A particle in a floor plan of eight rectangles

· · · A ·
B C D E F
G H · · ·

The columns are 4, 2, 4, 1 and 2 wide, and the rows, from the top, 2, 3 and 2 high. Bound the lowest eigenvalue λ of the continuum −∇² in the lettered region, with ψ = 0 on its walls. Which shared edges matter most to the lower bound?

Bounds are rounded outwards (lower ones down, upper ones up). Gaps and losses come from the printed bounds.

Enlarging the region lowers λ, so the enclosing 13×7 box gives λ ≥ π²(1/169 + 1/49) ≥ 0.2598. Rounding it into a disc of the same area 53 also lowers it (Faber–Krahn), so λ ≥ 2.4048²π/53 ≥ 0.3427. Along a wall-to-wall chord of length ℓ, the kinetic energy is at least π²/ℓ² per unit probability. Summed over the axis-parallel chords through a point, 1/ℓ² is 1/169 + 1/25 = 194/4225 in B, C and E; 1/36 + 1/25 = 61/900 in G and H; 1/169 + 1/9 = 178/1521 in D and F; 1/25 + 1 = 26/25 in A. So λ ≥ 194π²/4225 ≥ 0.4531.

The inscribed 6×5 rectangle BCGH gives λ ≤ 61π²/900 ≤ 0.6690. A better trial state mixes the normalized ground states of two rectangles, each extended by zero: u₁ on BCGH (6×5, level 0.6690) and u₂ on BCDEF (13×3, level 1.156). Where they overlap, (∫uᵢuⱼ, ∫∇uᵢ·∇uⱼ) is (0.399, 0.182) for u₁u₂. These are rounded to the safe side, and ψ = 5u₁ + u₂ has ∫ψ² ≥ 29.99 and ∫|∇ψ|² ≤ 19.701, so λ ≤ 0.6570.

Hersch's method gives each shared edge its own number p, and adds p∫ψ² over that edge to the energy on one side and −p∫ψ² on the other, which changes nothing in total. Each rectangle then separates into intervals with these Robin coefficients at their ends (∞ at walls), and λ is at least the lowest rectangle's level. The table gives each interval's two coefficients and its ground state, with rounded constants and coordinates measured within the rectangle, and adds up the exact levels, each rounded down.

rectangle | x ends: ground state | y ends: ground state | level ≥
A | (∞, ∞): sin(πx) | (−3.04, ∞): sinh(3.04(2−y)) | 9.869 − 9.242 = 0.627
B | (∞, 0.14): sin(0.466x) | (0.2, ∞): sin(0.627(3−y)) | 0.216 + 0.392 = 0.608
C | (−0.14, 0.69): sin(0.360(2−x) + 0.48) | (0.39, ∞): sin(0.694(3−y)) | 0.129 + 0.481 = 0.610
D | (−0.69, 0.6): cosh(0.690(4−x) + 1.3) | (∞, ∞): sin(πy/3) | −0.477 + 1.096 = 0.619
E | (−0.6, 0.78): sinh(0.522(1−x) + 0.81) | (∞, 3.04): sin(0.947y) | −0.272 + 0.896 = 0.624
F | (−0.78, ∞): sinh(0.686(2−x)) | (∞, ∞): sin(πy/3) | −0.471 + 1.096 = 0.625
G | (∞, 0.15): sin(0.470x) | (∞, −0.2): sin(0.632y) | 0.220 + 0.399 = 0.619
H | (−0.15, ∞): sin(0.676(2−x)) | (∞, −0.39): sin(0.397y) | 0.457 + 0.157 = 0.614

Hence λ ≥ 0.608, set by B. Subdividing tightens this. Each row below uses the optimal p on its grid for the lower bound, and Rayleigh–Ritz with piecewise biquadratic functions for the upper one. Graded parts grow as 1:3:5:… from both ends.

parts per side | numbers p | functions | lower | upper | gap/upper | time
1 | 8 | 17 | 0.612 | 0.637 | 3.9% | 8 ms
2 equal | 48 | 97 | 0.618 | 0.630 | 1.9% | 20 ms
4 equal | 224 | 449 | 0.6230 | 0.6283 | 0.84% | 30 ms
8 equal | 960 | 1921 | 0.6255 | 0.6279 | 0.38% | 0.1 s
8 graded | 960 | 1921 | 0.6265 | 0.6277 | 0.19% | 0.1 s
16 graded | 3968 | 7937 | 0.62729 | 0.62762 | 0.053% | 0.5 s

The certificate's 0.608 closes 89% of the gap between the chords' 0.4531 and the upper bound 0.62762.

The undivided rectangles give 0.6128 with optimal p. Here one edge at a time is held at p = 0, a plain Neumann cut, and the others are re-optimized.

edge | size of its best p | λ ≥ | loss
C–D | 0.70 | 0.5462 | 0.0666
B–G | 0.21 | 0.5583 | 0.0545
C–H | 0.39 | 0.5674 | 0.0454
B–C | 0.14 | 0.5930 | 0.0198
G–H | 0.15 | 0.6078 | 0.0050
D–E | 0.61 | 0.6126 | 0.0002
A–E | 3.04 | 0.6127 | 0.0001
E–F | 0.79 | 0.6127 | 0.0001

The largest p, 3.04 at A–E, isn't the most needed: its two rectangles hold <0.1% of the best trial state, and those of C–D hold 23%.